Intermediate Hamiltonians for a charge with two screening lengths

In the continuum in three dimensions, H = −½∇² + V(r) in atomic units, with V(r) = −(30e^(−r) + 2e^(−10r))/r. Bound the lowest level E with ℓ = 0 and with ℓ = 1, by splitting off a solvable Coulomb Hamiltonian H₀ and projecting the rest on N functions. Errors, in brackets, are relative to the binding energy.

Bounds are rounded outwards (lower ones down, upper ones up), and the Sturmians' κ and Z in the safe direction. Errors come from the printed numbers.

Write H = H₀ + W with W > 0. By Cauchy–Schwarz, W ≥ Σ|i⟩(B⁻¹)ᵢⱼ⟨j| for any N functions, where Bᵢⱼ = ⟨i|1/W|j⟩. Bazley takes H₀'s lowest eigenstates, so the levels are bounded below by those of an N×N matrix, but capped at the first level of H₀ that is left out. Ritz's upper bound uses ⟨i|W|j⟩ in place of B⁻¹. Integrals and eigenvalues are enclosed in interval arithmetic, and errors are measured from the middle of a validated node count's interval. The tables give that matrix's lowest eigenvalue, the cap, and the resulting bounds.

For ℓ = 0, −466.569342 < E < −466.569341, and the next level is between −91.1780 and −91.1779. The base potential −32/r leaves W = 2(16 − 15e^(−r) − e^(−10r))/r. H₀'s levels begin −512, −128 and −512/9, and its first two reduced radial functions are r e^(−32r) and (1 − 16r)r e^(−16r). In the first, ⟨1/W⟩ ≈ 0.0220631, whose inverse 45.3245 replaces ⟨W⟩ = 52564992/1156805 ≈ 45.4398. For N = 2, with normalized functions, B ≈ [[0.0220631, −0.000708641], [−0.000708641, 0.0273285]] and B⁻¹ ≈ [[45.3623, 1.17627], [1.17627, 36.6223]].
N | matrix's lowest | cap | lower | Ritz | lower, next level
1 | −466.675 | −128 | −466.68 (0.024%) | −466.5601 (0.0020%) | −128.0 (40%)
2 | −466.6414 | −512/9 | −466.642 (0.016%) | −466.5647 (0.00099%) | −91.38 (0.22%)
3 | −466.6341 | −32 | −466.635 (0.014%) | −466.5655 (0.00082%) | −91.31 (0.14%)
4 | −466.6314 | −20.48 | −466.632 (0.013%) | −466.5658 (0.00076%) | −91.29 (0.12%)
6 | −466.6293 | −512/49 | −466.630 (0.013%) | −466.5660 (0.00072%) | −91.271 (0.10%)

Bound Coulomb states are not complete, but the Sturmians Sₙ, which are r e^(−κr) times Laguerre polynomials orthonormal in the weight 1/r, are. With a base −Z/r, they make H₀ + ½κ² diagonal, with entries κ(n + 1) − Z for n = 0, 1, …. Projecting W on Sₙ/r then proves E ≥ −½κ² if that diagonal plus B⁻¹ is positive, and no omitted entry is negative. Any Z ≥ 32 keeps W positive, and Z is taken about as large as the omitted entries allow. The Ritz column uses its own κ, at which −½κ² is its result. For N = 1, κ = 30.5476 and Z = 61 give the entries −30.4524 and 0.0952, and B⁻¹ ≈ 30.45240055 lifts the first to 5.5×10⁻⁷. For N = 2, κ = 30.5473222 and Z = 91 give the entries −60.4526778, −29.9053556 and 0.6419666. Then B ≈ [[0.016538044317, 0.00025650761592], [0.00025650761592, 0.016215084950]], and the sum [[0.028803402, −0.95676098], [−0.95676098, 31.780748]] has determinant 2.1×10⁻⁶.
N | κ | Z | lower | Sturmian Ritz | time
1 | 30.5476 | 61 | −466.5780 (0.0019%) | −465.64 (0.20%) | 60 ms
2 | 30.5473222 | 91 | −466.56945 (0.000023%) | −466.5629 (0.0014%) | 0.1 s
From below, one Sturmian beats the best result with six bound states.

For ℓ = 1, −89.723485 < E < −89.723484, and the next level is between −26.5633 and −26.5632. With the base −32/r, H₀'s levels begin −128, −512/9 and −32, and its first two reduced radial functions are r²e^(−16r) and (1 − 16r/3)r²e^(−32r/3). In the first, ⟨1/W⟩ ≈ 0.0262545, whose inverse 38.0887 replaces ⟨W⟩ ≈ 38.4034. For N = 2, with normalized functions, B ≈ [[0.0262545, −0.00181200], [−0.00181200, 0.0331927]] and B⁻¹ ≈ [[38.2328, 2.08714], [2.08714, 30.2410]].
N | matrix's lowest | cap | lower | Ritz | lower, next level
1 | −89.911 | −512/9 | −89.92 (0.22%) | −89.59 (0.15%) | −56.9 (114%)
2 | −89.836 | −32 | −89.84 (0.13%) | −89.683 (0.045%) | −32.0 (20%)
3 | −89.8161 | −20.48 | −89.817 (0.10%) | −89.696 (0.031%) | −26.641 (0.29%)
4 | −89.8078 | −128/9 | −89.808 (0.094%) | −89.701 (0.025%) | −26.634 (0.27%)
6 | −89.8008 | −8 | −89.801 (0.086%) | −89.704 (0.022%) | −26.627 (0.24%)

With Sturmians, the entries are κ(n + 2) − Z. For N = 1, κ = 13.4052 and Z = 40.2 give the entries −13.3896 and 0.0156, and B⁻¹ ≈ 13.38971 lifts the first to 0.00011. For N = 2, κ = 13.39626 and Z = 53 give the entries −26.20748, −12.81122 and 0.58504. Then B ≈ [[0.037946138, 0.0029792378], [0.0029792378, 0.035967892]], and the sum [[0.318165, −2.19713], [−2.19713, 15.1733]] has determinant 0.00023.
N | κ | Z | lower | Sturmian Ritz | time
1 | 13.4052 | 40.2 | −89.85 (0.14%) | −87.1 (2.9%) | 50 ms
2 | 13.39626 | 53 | −89.7299 (0.0072%) | −89.60 (0.14%) | 0.1 s
3 | 13.39581 | 66 | −89.72387 (0.00043%) | −89.7163 (0.0080%) | 0.2 s
From below, two Sturmians beat the best result with six bound states.